The fifth electron miniband of an InGaAs-based superlattice with eight layers in 24.4 nm

At zero in-plane momentum, an electron's envelope u(z) has H = −(d/dz) p (d/dz) + V, with p = (38.1/m) meV nm² for a relative mass m. These model layers repeat without end:

layer | material | d (nm) | V (meV) | m
1 | In0.52Al0.48As | 1.2 | 520 | 0.075
2 | In0.53Ga0.47As | 3.5 | 0 | 0.043
3 | In0.52Al0.48As | 1.2 | 520 | 0.075
4 | In0.53Ga0.47As | 4 | 0 | 0.043
5 | In0.52Al0.48As | 1.5 | 520 | 0.075
6 | In0.53Ga0.47As | 5 | 0 | 0.043
7 | In0.52Al0.48As | 3 | 520 | 0.075
8 | In0.53Ga0.47As | 5 | 0 | 0.043

Enclose miniband 5 for all Bloch vectors, in meV.

All bounds are rounded outwards (lower ones down, upper ones up). Widths, gaps and percentages come from the printed bounds.

A free (Neumann) cut lets u jump, so it can only lower the levels. A hard (Dirichlet) one forces u = 0, and can only raise them. Neither leaves any dependence on the Bloch vector. Cutting all eight interfaces leaves boxes with levels V + p(jπ/d)², from j = 0 if free and j = 1 if hard. Here p ≈ 508.0, 886.05, 508.0, 886.05, 508.0, 886.05, 508.0, 886.05 and pπ²/d² ≈ 3482, 713.9, 3482, 546.6, 2228, 349.8, 557.1, 349.8. Rounded outwards, the free levels start 0, 0, 0, 0, 349, 349 and the hard ones 350, 350, 547, 714, 1078, 1400.

Cutting through the middles of layers 1, 3, 5 and 7 leaves four wells.

between layers | lowest free levels ≥ | lowest hard levels ≤
1 and 3 | 111.1, 632.4 | 311.1, 1316.8
3 and 5 | 104.2, 535.7 | 245.4, 1032.7
5 and 7 | 100.0, 423.9 | 151.7, 630.4, 1437.0
7 and 1 | 94.4, 420.9, 887.4 | 158.4, 655.7

Sorted, these put miniband 5 in [420.9, 630.4] and miniband 6 above 423.9, which doesn't separate them.

Each level is certified by a count. A layer's solution with end values u and w gives ⟨H − E⟩ = a(u² + w²) − 2buw, where q = √(|E − V|/p), a = pq cot qd and b = pq/sin qd (hyperbolic if E < V). Adding these forms gives an exact Schur complement, a cyclic matrix in which neighbouring interfaces couple by −b (the last by +b if u is antiperiodic). So the levels below E number Σ ⌊qd/π⌋, over layers with E > V, plus that matrix's negative pivots (Wittrick–Williams).

By Floquet theory the bottom of miniband 5 is the fifth periodic level. At E = 460.7, with p and q unrounded in the later columns:

layer | E − V | q | qd | a | b
1 | −59.3 | 0.3417 | 0.410 | 446.79 | 411.70
2 | 460.7 | 0.7211 | 2.524 | −899.06 | 1102.96
3 | −59.3 | 0.3417 | 0.410 | 446.79 | 411.70
4 | 460.7 | 0.7211 | 2.884 | −2428.18 | 2510.83
5 | −59.3 | 0.3417 | 0.512 | 367.81 | 324.28
6 | 460.7 | 0.7211 | 3.605 | 1277.37 | −1428.24
7 | −59.3 | 0.3417 | 1.025 | 224.86 | 142.95
8 | 460.7 | 0.7211 | 3.605 | 1277.37 | −1428.24

From the interface before layer 1, the diagonal is 1724.16, −452.27, −452.27, −1981.39, −2060.37, 1645.18, 1502.23, 1502.23 and the corner entry 1428.24. These rounded entries have pivots 1724, −551, 1757, −2078, 974, 1537, 175, 1.2, of the same signs as the exact ones, so the count is 2 + 2 = 4 and the bottom is above 460.7.

The top of miniband 5 is the fifth antiperiodic level. At E = 484.3:

layer | E − V | q | qd | a | b
1 | −35.7 | 0.2651 | 0.318 | 437.518 | 416.277
2 | 484.3 | 0.7393 | 2.588 | −1058.928 | 1245.167
3 | −35.7 | 0.2651 | 0.318 | 437.518 | 416.277
4 | 484.3 | 0.7393 | 2.957 | −3513.306 | 3573.854
5 | −35.7 | 0.2651 | 0.398 | 356.331 | 329.904
6 | 484.3 | 0.7393 | 3.697 | 1056.602 | −1243.189
7 | −35.7 | 0.2651 | 0.795 | 203.613 | 152.718
8 | 484.3 | 0.7393 | 3.697 | 1056.602 | −1243.189

From the interface before layer 1, the diagonal is 1494.120, −621.410, −621.410, −3075.788, −3156.975, 1412.933, 1260.215, 1260.215 and the corner entry −1243.189. These rounded entries have pivots 1494, −737, 1481, −3193, 843, 1284, 56.4, −0.30, of the same signs as the exact ones, so the count is 2 + 3 = 5 and the top is below 484.3.

Bisecting on the same count gives the levels for each choice of cut:

cut at | bottom ≥ | top ≤ | excess over the last row's width | time
every interface | 349 | 1078 | 3002% | –
every barrier | 420.9 | 630.4 | 791% | 0.97 s
middle of layer 1 only | 435.8 | 487.6 | 120% | 0.1 s on average
middle of layer 2 only | 244 | 513 | 1045% | –
middle of layer 3 only | 460.20 | 484.39 | 2.9% | –
middle of layer 4 only | 250 | 516 | 1032% | –
middle of layer 5 only | 439.9 | 496.6 | 141% | –
middle of layer 6 only | 236 | 497 | 1011% | –
middle of layer 7 only | 459.8 | 512.5 | 124% | –
middle of layer 8 only | 246 | 514 | 1040% | –
no cut | 460.79 | 484.29 | – | 0.1 s

The free cut in layer 1 loses about 25 at the bottom. Adding γu² just after it and subtracting γu² just before it changes nothing in the uncut crystal, but makes the bound 454.44 at γ = −150, 460.79 at γ = −300 and 405.30 at γ = −610 meV nm. These γ are chosen from the uncut crystal's edge state, as about half, once and twice its p(du/dz)/u ≈ −303 there.

With no cut, the bottom is also at most 460.80 and the top at least 484.28, so the width lies in [23.48, 23.50]. Miniband 4 ends in [232.80, 232.81], so the gap below lies in [227.98, 228.00]. Miniband 6 starts in [515.14, 515.15], so the gap above lies in [30.85, 30.87].